Three particles of charge −1 and two of charge 1 in a parabolic dot, at coupling 0.04

In the 3D continuum and in oscillator units, H = Σ (pᵢ² + rᵢ²)/2 + 0.04Σ qᵢqⱼ/rᵢⱼ, with each pair counted once, q = −1 for three particles and q = 1 for two, and no exchange symmetry imposed. Bound the lowest energy E.

Final and intermediate bounds are rounded outwards (lower ones down, upper ones up). Gaps come from the printed numbers.

1. Hall and Post's identity. Σ pᵢ² = ((Σ pᵢ)² + Σ (pᵢ − pⱼ)²)/5, and the same holds for positions. A pair has r = rᵢⱼ, −i∇ = (pᵢ − pⱼ)/2 and g = (5/2)qᵢqⱼ times the coupling. H is the centre of mass, at 3/2, plus 2/5 of a sum over pairs of h = −∇² + r²/4 + g/r, with g = 0.1 for three −− pairs, 0.1 for one ++ pair and −0.1 for six +− pairs. Replacing each h by its lowest level bounds E from below. That is an s level, so only s levels count here. At g = 0 the first two are 3/2 and 7/2. In the first, ⟨1/r⟩ = √(2/π), which is between 0.79788 and 0.79789, ⟨r⟩ is twice that, and 1/r has the variance 1 − 2/π < 0.3634.

2. Shared kinetic energy and Bazley. An attraction can take a share t of the kinetic energy, which makes a hydrogen atom at −g²/(4t) and leaves an oscillator scaled by √(1 − t). By Cauchy–Schwarz, a repulsion lifts the lowest level by at least g/⟨r⟩, up to the next s level (Bazley).
g = 0.1: h ≥ 1.5 + min(0.1/(2·0.79789), 2) ≥ 1.562665
g = −0.1: h ≥ 1.5·√0.94 − 0.1²/(4·0.06) ≥ 1.412637
So E ≥ 3/2 + 1.6·1.562665 + 2.4·1.412637 ≥ 7.39059.

3. Temple's inequality. In the ground state at g = 0, h has the mean 3/2 + g√(2/π) and the variance g²(1 − 2/π). If the mean is below the second s level, the lowest is at least mean − variance/(second − mean). A repulsion only raises levels, and for an attraction, Weyl's inequality bounds the second s level by the oscillator's second plus the atom's first.
g = 0.1: the second s level is at least 3.5, and the mean is between 1.579788 and 1.579789, so h ≥ 1.579788 − 0.3634·0.1²/(3.5 − 1.579789) ≥ 1.577895.
g = −0.1: the second s level is at least 3.5·√0.96 − 0.1²/(4·0.04) ≥ 3.366, and the mean is between 1.420211 and 1.420212, so h ≥ 1.420211 − 0.3634·0.1²/(3.366 − 1.420212) ≥ 1.418343.
So E ≥ 3/2 + 1.6·1.577895 + 2.4·1.418343 ≥ 7.42865.

4. A squeezed Gaussian. Any state's mean energy bounds E from above. Take the ground state without charges, and multiply the variance of each relative (Jacobi) mode by some u, which makes its energy 0.75(u + 1/u). A pair whose variance is multiplied by s has ⟨1/r⟩ = √(2/π)/√s. A like pair has its group's factor. The variance of a +− pair comes from each particle's offset from its group's centre, with the share (n − 1)/(2n) for a group of n, and the rest from the centres' separation. Take u = 1.005 for the two modes within the negative charges, 0.99 for the mode within the positive charges and 0.97 for the motion of one sign against the other. A +− pair's variance is then multiplied by (1/3)·1.005 + (1/4)·0.99 + (5/12)·0.97 = 74/75.
The relative oscillators give 0.75·(2·(1.005 + 1/1.005) + 0.99 + 1/0.99 + 0.97 + 1/0.97) ≤ 6.000809, and the charges 0.04·√(2/π)·(3/√1.005 + 1/√0.99 − 6/√(74/75)) ≤ −0.065197. So E ≤ 3/2 + 6.000809 − 0.065197 ≤ 7.43562.

Result: 7.42865 ≤ E ≤ 7.43562. Relative to the attraction in the free ground state, 6·0.04·√(2/π) ≈ 0.191, the gaps are 23.6% (shared kinetic energy and Bazley) and 3.6% (Temple). So the charges lower the energy from 15/2.

Second case. H = Σ (pᵢ² + rᵢ²)/2 + 0.1Σ qᵢqⱼ/rᵢⱼ, with each pair counted once, q = −1 for three particles and q = 1 for two, and no exchange symmetry imposed.

1. Hall and Post's identity. H is the centre of mass, at 3/2, plus 2/5 of a sum over pairs of h = −∇² + r²/4 + g/r, with g = 0.25 for three −− pairs, 0.25 for one ++ pair and −0.25 for six +− pairs.

2. Shared kinetic energy and Bazley.
g = 0.25: h ≥ 1.5 + min(0.25/(2·0.79789), 2) ≥ 1.656663
g = −0.25: h ≥ 1.5·√0.86 − 0.25²/(4·0.14) ≥ 1.279435
So E ≥ 3/2 + 1.6·1.656663 + 2.4·1.279435 ≥ 7.22130.

3. Temple's inequality.
g = 0.25: the second s level is at least 3.5, and the mean is between 1.699471 and 1.699472, so h ≥ 1.699471 − 0.3634·0.25²/(3.5 − 1.699472) ≥ 1.686856.
g = −0.25: the second s level is at least 3.5·√0.91 − 0.25²/(4·0.09) ≥ 3.165, and the mean is between 1.300528 and 1.300529, so h ≥ 1.300528 − 0.3634·0.25²/(3.165 − 1.300529) ≥ 1.288346.
So E ≥ 3/2 + 1.6·1.686856 + 2.4·1.288346 = 7.291.

4. A squeezed Gaussian. Take u = 1.01 for the two modes within the negative charges, 0.99 for the mode within the positive charges and 0.94 for the motion of one sign against the other. A +− pair's variance is then multiplied by (1/3)·1.01 + (1/4)·0.99 + (5/12)·0.94 = 1171/1200.
The relative oscillators give 0.75·(2·(1.01 + 1/1.01) + 0.99 + 1/0.99 + 0.94 + 1/0.94) ≤ 6.003097, and the charges 0.1·√(2/π)·(3/√1.01 + 1/√0.99 − 6/√(1171/1200)) ≤ −0.166254. So E ≤ 3/2 + 6.003097 − 0.166254 ≤ 7.33685.

Result: 7.291 ≤ E ≤ 7.33685. Relative to the attraction in the free ground state, 6·0.1·√(2/π) ≈ 0.479, the gaps are 24.1% (shared kinetic energy and Bazley) and 9.6% (Temple). So the charges lower the energy from 15/2.

Third case. H = Σ (pᵢ² + rᵢ²)/2 + 0.2Σ qᵢqⱼ/rᵢⱼ, with each pair counted once, q = −1 for three particles and q = 1 for two, and no exchange symmetry imposed.

1. Hall and Post's identity. H is the centre of mass, at 3/2, plus 2/5 of a sum over pairs of h = −∇² + r²/4 + g/r, with g = 0.5 for three −− pairs, 0.5 for one ++ pair and −0.5 for six +− pairs.

2. Shared kinetic energy and Bazley.
g = 0.5: h ≥ 1.5 + min(0.5/(2·0.79789), 2) ≥ 1.81332
g = −0.5: h ≥ 1.5·√0.73 − 0.5²/(4·0.27) ≥ 1.05011
So E ≥ 3/2 + 1.6·1.81332 + 2.4·1.05011 ≥ 6.9215.

3. Temple's inequality.
g = 0.5: the second s level is at least 3.5, and the mean is between 1.89894 and 1.89895, so h ≥ 1.89894 − 0.3634·0.5²/(3.5 − 1.89895) ≥ 1.84219.
g = −0.5: the second s level is at least 3.5·√0.82 − 0.5²/(4·0.18) ≥ 2.822, and the mean is between 1.10105 and 1.10106, so h ≥ 1.10105 − 0.3634·0.5²/(2.822 − 1.10106) ≥ 1.04825, and step 2's value stays.
So E ≥ 3/2 + 1.6·1.84219 + 2.4·1.05011 ≥ 6.9677.

4. A squeezed Gaussian. Take u = 1.02 for the two modes within the negative charges, 0.97 for the mode within the positive charges and 0.88 for the motion of one sign against the other. A +− pair's variance is then multiplied by (1/3)·1.02 + (1/4)·0.97 + (5/12)·0.88 = 1139/1200.
The relative oscillators give 0.75·(2·(1.02 + 1/1.02) + 0.97 + 1/0.97 + 0.88 + 1/0.88) ≤ 6.01356, and the charges 0.2·√(2/π)·(3/√1.02 + 1/√0.97 − 6/√(1139/1200)) ≤ −0.34672. So E ≤ 3/2 + 6.01356 − 0.34672 ≤ 7.1669.

Result: 6.9677 ≤ E ≤ 7.1669. Relative to the attraction in the free ground state, 6·0.2·√(2/π) ≈ 0.957, the gaps are 25.6% (shared kinetic energy and Bazley) and 20.8% (Temple). So the charges lower the energy from 15/2.